Proving Temple's hypothesis for ¹Σ⁺, ³Σ⁺ and ³Π in two electrons on charges 3/2 and 1/2 at R = 1 bohr

Two electrons move in the continuum around fixed point charges: X(1) and X(2) are a distance R apart, where R = 1. In atomic units Ĥ = h₁ + h₂ + 1/r₁₂, with h = −∇²/2 − (3/2)/r_X(1) − (1/2)/r_X(2). Energies omit the Coulomb energy among the centres, (3/4)/1 = 0.75. The point group is C∞v, of whose rotations about the z axis only multiples of 45° are used to sort the states. In each of the sectors ¹Σ⁺ (totally symmetric), ³Σ⁺ and ³Π (transforming like x), the levels are E₀ ≤ E₁ ≤ …, with each multiplet counted once. How much repulsion must a bound on E₁ keep for Temple's inequality to bound E₀?

Bounds are rounded outwards (lower ones and ρ down, upper ones up). Gaps and widths come from the printed numbers, and the gaps are rounded up.

For a normalized ψ of K symmetrized correlated Gaussians, λ = ⟨Ĥ⟩ is an upper bound and r = (Ĥ − λ)ψ is the residual. If λ < ρ ≤ E₁, then (Ĥ − E₀)(Ĥ − ρ) ≥ 0, which gives Temple's E₀ ≥ λ − ‖r‖²/(ρ − λ). Even with half its kinetic energy, h is certified to stay above −2.8. So with T the electrons' kinetic energy and any s > 0, Ĥ + c ≥ (T + s)/2 for c = 5.6 + s/2. Dividing the product by Ĥ + c discounts the residual's short wavelengths, and gives the weighted bound E₀ ≥ λ − μ(ρ + c)/(ρ − λ) for a certified μ ≥ 2⟨r|(T + s)⁻¹|r⟩. Both norms are rounded up far enough to cover the rounding of λ.

The states of h below −0.105 are counted by the eigenvalues above 1 of its Birman–Schwinger kernel. Expanding that in 1300 Sturmians, with a bound on the rest, shows that eigenvalue number 31 is at most 0.889, so there are only 30: 10×σ + 6×π + 3×δ + φ. Gaussian orbitals |i⟩ approximate those, and 5×σ + 3×π + δ more, marked °, allow for correlation. Bounds on their residuals prove h ≥ Σ eᵢ|i⟩⟨i| − 0.105(1 − P), where P projects on all 43. These are the main ones used below, with their radius about the centre of charge, their mean inverse distance from each kind of centre (which shows where they sit) and their e:

orbital | √⟨r²⟩ | ⟨1/r_X(1)⟩ | ⟨1/r_X(2)⟩ | e
1σ | 1.06 | 1.57 | 1.01 | −1.5947
2σ | 2.55 | 0.56 | 0.63 | −0.5424
1π | 2.86 | 0.47 | 0.45 | −0.4806
3σ | 3.62 | 0.44 | 0.36 | −0.4438
4σ | 6.4 | 0.24 | 0.26 | −0.2337
5σ | 5.6 | 0.23 | 0.23 | −0.2246
2π | 5.6 | 0.22 | 0.23 | −0.2233
3π | 6.9 | 0.21 | 0.21 | −0.2165
6σ | 7.8 | 0.20 | 0.18 | −0.2051
7σ | 12 | 0.13 | 0.14 | −0.1298
4π | 11 | 0.13 | 0.13 | −0.1255
5π | 9.5 | 0.13 | 0.13 | −0.1254
6π | 12 | 0.12 | 0.12 | −0.1227
12σ° | 6.7 | 0.40 | 0.34 | −0.0096

Without repulsion a configuration has its bare energy, the sum of its e. A state with an electron outside P is only known to lie above −1.5947 − 0.105 = −1.6997, a ceiling on every bound from these orbitals. Bazley's projection restores part of the repulsion: by Cauchy–Schwarz, 1/r₁₂ is at least the operator that is (Q r₁₂ Q)⁻¹ on a set Q of configurations and 0 elsewhere, so that replacement lowers every level. A bound is set either by an eigenvalue of the matrix inside Q or by something left outside. Q starts from the lowest two configurations. Each later step adds the lowest one outside if that holds the bound down, and otherwise the one that gains most at that step. The first few give a certificate: with their bare energies D on a diagonal and a rounded matrix M ≥ Q r₁₂ Q, completing squares in D + M⁻¹ − x leaves as many negative ones as there are eigenvalues below x. That is done with the exact M⁻¹ and shown rounded, without terms under 0.0005, and rounding M and x can leave it a little below the table's row for the same configurations. The conclusions use each table's last row, and not these short certificates. Each table also shows how far below λ the two bounds on E₀ fall with that ρ, rounded up.

¹Σ⁺ has 15·16/2 (σ⊗σ) + 9·10/2 (π⊗π) + 4·5/2 (δ⊗δ) + 1·2/2 (φ⊗φ) = 176 configurations. With K = 256 (22 s), λ = −2.31590932, ‖r‖² = 0.0196, s = 2, c = 6.6 and μ = 2.06×10⁻⁷.

added to Q | its bare energy | ρ set by | ρ | ρ − λ | Temple gap | weighted gap
nothing |  | 1σ 2σ | −2.138 | 0.17790932 | 0.111 | 0.00000517
(1σ)² | −1.5947 − 1.5947 = −3.1894 | 1σ 2σ | −2.138 | 0.17790932 | 0.111 | 0.00000517
1σ 2σ | −1.5947 − 0.5424 = −2.1371 | 1σ 3σ | −2.039 | 0.27690932 | 0.0708 | 0.00000340
1σ 3σ | −1.5947 − 0.4438 = −2.0385 | 1σ 4σ | −1.829 | 0.48690932 | 0.0403 | 0.00000202
1σ 4σ | −1.5947 − 0.2337 = −1.8284 | 1σ 5σ | −1.820 | 0.49590932 | 0.0396 | 0.00000199
1σ 5σ | −1.5947 − 0.2246 = −1.8193 | 1σ 6σ | −1.800 | 0.51590932 | 0.0380 | 0.00000192
1σ 6σ | −1.5947 − 0.2051 = −1.7998 | Q's matrix | −1.747 | 0.56890932 | 0.0345 | 0.00000176
all 176 |  | Q's matrix | −1.734 | 0.58190932 | 0.0337 | 0.00000173

Dropping the repulsion already gives ρ > λ. For the first three, with x = −1.735:

rows of M | rows of M⁻¹, to four decimals | diagonal of D + M⁻¹ − x
1.344  −0.129  −0.370 | 0.7699  0.0365  0.0812 | −0.6845
−0.129  2.398  0.145 | 0.0365  0.4198  −0.0138 | 0.0177
−0.370  0.145  3.443 | 0.0812  −0.0138  0.2997 | −0.0038

The quadratic form is about −0.684(v₁ − 0.053v₂ − 0.119v₃)² + 0.0197(v₂ − 0.480v₃)² + 0.0014v₃². Outside Q nothing is below 1σ 4σ at −1.8284, so E₁ ≥ −1.8284.

³Σ⁺ has 15·14/2 (σ⊗σ) + 9·8/2 (π⊗π) + 4·3/2 (δ⊗δ) = 147 configurations. With K = 256 (20 s), λ = −1.762668, ‖r‖² = 0.0291, s = 2, c = 6.6 and μ = 1.66×10⁻⁶.

added to Q | its bare energy | ρ set by | ρ | ρ − λ | Temple gap | weighted gap
nothing |  | 1σ 3σ | −2.039 | −0.276332 | no bound | no bound
1σ 2σ | −1.5947 − 0.5424 = −2.1371 | 1σ 4σ | −1.829 | −0.066332 | no bound | no bound
1σ 3σ | −1.5947 − 0.4438 = −2.0385 | 1σ 5σ | −1.820 | −0.057332 | no bound | no bound
1σ 4σ | −1.5947 − 0.2337 = −1.8284 | 1σ 6σ | −1.800 | −0.037332 | no bound | no bound
1σ 5σ | −1.5947 − 0.2246 = −1.8193 | Q's matrix | −1.776 | −0.013332 | no bound | no bound
1σ 6σ | −1.5947 − 0.2051 = −1.7998 | Q's matrix | −1.752 | 0.010668 | 2.73 | 0.000755
2σ 3σ | −0.5424 − 0.4438 = −0.9862 | Q's matrix | −1.751 | 0.011668 | 2.50 | 0.000690
1σ 12σ° | −1.5947 − 0.0096 = −1.6043 | Q's matrix | −1.750 | 0.012668 | 2.30 | 0.000636
all 147 |  | Q's matrix | −1.742 | 0.020668 | 1.41 | 0.000391

In this order it takes five configurations to lift ρ above λ. For the first five, with x = −1.754:

rows of M | rows of M⁻¹, to four decimals | diagonal of D + M⁻¹ − x
2.69  −0.11  −0.72  0.10  −0.01 | 0.3846  0.0118  0.0452  −0.0061  0.0030 | 0.0015
−0.11  3.52  0.08  0.01  −0.97 | 0.0118  0.2952  −0.0015  −0.0007  0.0389 | 0.0107
−0.72  0.08  6.10  −0.14  −0.15 | 0.0452  −0.0015  0.1695  0.0036  0.0033 | 0.0951
0.10  0.01  −0.14  5.30  −0.02 | −0.0061  −0.0007  0.0036  0.1889  0.0005 | 0.1236
−0.01  −0.97  −0.15  −0.02  7.36 | 0.0030  0.0389  0.0033  0.0005  0.1411 | 0.0953

The quadratic form is about 0.124(v₄ − 0.049v₁ − 0.005v₂ + 0.029v₃ + 0.004v₅)² + 0.0953(v₅ + 0.032v₁ + 0.408v₂ + 0.035v₃)² + 0.0948(v₃ + 0.477v₁ − 0.030v₂)² − 0.0205(v₁ − 0.582v₂)² + 0.0017v₂². Outside Q nothing is below 1σ 7σ at −1.7245, so E₁ ≥ −1.754, against the table's −1.752.

³Π has 15·9 (σ⊗π) + 9·4 (π⊗δ) + 4·1 (δ⊗φ) = 175 configurations. With K = 256 (16 s), λ = −1.72908, ‖r‖² = 0.0476, s = 2, c = 6.6 and μ = 8.61×10⁻⁶. This ψ also reaches ³Φ, which Bazley's bound puts above −1.6997.

added to Q | its bare energy | ρ set by | ρ | ρ − λ | Temple gap | weighted gap
nothing |  | 1σ 2π | −1.818 | −0.08892 | no bound | no bound
1σ 1π | −1.5947 − 0.4806 = −2.0753 | 1σ 3π | −1.812 | −0.08292 | no bound | no bound
1σ 2π | −1.5947 − 0.2233 = −1.8180 | Q's matrix | −1.730 | −0.00092 | no bound | no bound
1σ 3π | −1.5947 − 0.2165 = −1.8112 | 1σ 4π | −1.721 | 0.00808 | 5.90 | 0.00520
1σ 4π | −1.5947 − 0.1255 = −1.7202 | 1σ 5π | −1.721 | 0.00808 | 5.90 | 0.00520
1σ 5π | −1.5947 − 0.1254 = −1.7201 | 1σ 6π | −1.718 | 0.01108 | 4.30 | 0.00380
1σ 6π | −1.5947 − 0.1227 = −1.7174 | ceiling | −1.700 | 0.02908 | 1.64 | 0.00146

In this order it takes three configurations to lift ρ above λ. For the first three, with x = −1.631:

rows of M | rows of M⁻¹, to four decimals | diagonal of D + M⁻¹ − x
2.91  −0.10  −0.83 | 0.3568  0.0058  0.0453 | −0.0875
−0.10  5.33  0.11 | 0.0058  0.1878  −0.0024 | 0.0008
−0.83  0.11  6.52 | 0.0453  −0.0024  0.1592 | −0.0210

The quadratic form is about −0.0875(v₁ − 0.066v₂ − 0.518v₃)² + 0.0024(v₃ + 0.223v₂)² + 0.0010v₂². Outside Q nothing is below 1σ 4π at −1.7202, so E₁ ≥ −1.7202.

Below, E₀ is enclosed by λ and the smallest gap, except where Bazley's own bound on E₀ is better (−1.7304 for ³Π). Separate Ritz calculations bound E₁ from above. The width of E₀'s enclosure is given relative to the ionization energy (the ion's ground energy, from a separate trial function, less this level's upper bound: −1.594 + 2.315 = 0.721 for ¹Σ⁺, −1.594 + 1.762 = 0.168 for ³Σ⁺, −1.594 + 1.729 = 0.135 for ³Π).

sector | leading configurations of E₀ → E₁ (uncertified) | E₀ | width | E₁ | E₁ − E₀
¹Σ⁺ | (1σ)² (91%) → 1σ 3σ (26%) | [−2.31591105, −2.31590932] | 0.00024% | [−1.734, −1.729] | [0.581, 0.587]
³Σ⁺ | 1σ 2σ (45%) → 1σ 3σ (45%) | [−1.763059, −1.762668] | 0.23% | [−1.742, −1.740] | [0.020, 0.024]
³Π | 1σ 1π (69%) → not identified | [−1.7304, −1.72908] | 0.98% | [−1.7, −1.652] | [0.029, 0.079]

The second Ritz value of ψ's Gaussians, −1.709 in ¹Σ⁺, is above E₁ and would be a false ρ. The lowest triplet is ³Σ⁺, as the same methods give ³Π ≥ −1.7304 and at least −1.6997 in every other sector.